The magnetic field that flips a spin in Ar¹⁶⁺

In atomic units and in the continuum, two electrons with g-factor 2 have H = Σ ((pᵢ + B × rᵢ/2)²/2 − 18/rᵢ + B·sᵢ) + 1/r₁₂. Bound B*, the infimum of the field strengths at which the lowest triplet is below the lowest singlet.

Final and intermediate bounds are rounded outwards (lower ones down, upper ones up), with their coefficients rounded in the safe direction. Gaps come from the printed bounds.

1. Triplets from below. Drop the repulsion, so that a triplet fills two different orbitals. With m the angular momentum along B and ρ the distance from that axis, the field adds mB/2 + B²ρ²/8, so levels with m = 0 can only rise. For m ≠ 0, (m² − 1)/ρ² + B²ρ²/4 ≥ B√(m² − 1) ≥ B(|m| − 1) gives (m/ρ + Bρ/2)² ≥ 1/ρ² − B, so those lie at most B/2 below the field-free 2p level. The two lowest orbitals are at least −162 and −81/2 − B/2, and with their spins a triplet has at least −405/2 − 3B/2.

2. A singlet. Two electrons in e^(−17.7r) repel by 5·17.7/8 and have ⟨ρ²⟩ = 2/17.7², so their energy is 17.7² − (36 − 5/8)·17.7 + B²/(2·17.7²) ≤ −312.8 + 0.00160B². Since −312.8 + 0.00160·68.5² ≤ −405/2 − (3/2)·68.5, no triplet is lower up to B = 68.5.

3. Singlets from below. By the diamagnetic inequality, no singlet lies below the field-free ground state. There the repulsion is at least 1/⟨r₁₂⟩ = 288/35 times the projector on the bare 1s² (Bazley), and the next bare level is 243/2 higher. That gives −324 + min(288/35, 243/2) ≥ −315.8.

4. A triplet at B = 160. e^(−20r) has 20²/2 − 18·20 + 160²/(4·20²) ≤ −144, and (x − iy)e^(−17r), with ⟨ρ²⟩ = 6/17², has 17²/2 − 18·17/2 − 160/2 + 3·160²/(4·17²) ≤ −22.06. They are orthogonal and exchange only lowers their determinant, so by Newton's theorem they repel by at most the second's ⟨1/r⟩ = 17/2. With both spins down the total is at most −144 − 22.06 + 8.5 − 160 = −317.56 < −315.8, below every singlet.

Result: 68.5 ≤ B* ≤ 160. The gap is 57.2% of the upper bound, 160.

Second case. Two electrons with g-factor 3 have H = Σ ((pᵢ + B × rᵢ/2)²/2 − 18/rᵢ + (3/2)B·sᵢ) + 1/r₁₂.

1. Triplets from below. The two lowest orbitals are at least −162 and −81/2 − B/2, and with their spins a triplet has at least −405/2 − 2B.

2. A singlet. Two electrons in e^(−17.7r) repel by 5·17.7/8 and have ⟨ρ²⟩ = 2/17.7², so their energy is 17.7² − (36 − 5/8)·17.7 + B²/(2·17.7²) ≤ −312.8 + 0.00160B². Since −312.8 + 0.00160·52.9² ≤ −405/2 − 2·52.9, no triplet is lower up to B = 52.9.

3. Singlets from below. As in the last case.

4. A triplet at B = 82. e^(−19r) has 19²/2 − 18·19 + 82²/(4·19²) ≤ −156.84, and (x − iy)e^(−13r), with ⟨ρ²⟩ = 6/13², has 13²/2 − 18·13/2 − 82/2 + 3·82²/(4·13²) ≤ −43.65. They are orthogonal and exchange only lowers their determinant, so by Newton's theorem they repel by at most the second's ⟨1/r⟩ = 13/2. With both spins down the total is at most −156.84 − 43.65 + 6.5 − 123 = −316.99 < −315.8, below every singlet.

Result: 52.9 ≤ B* ≤ 82. The gap is 35.5% of the upper bound, 82.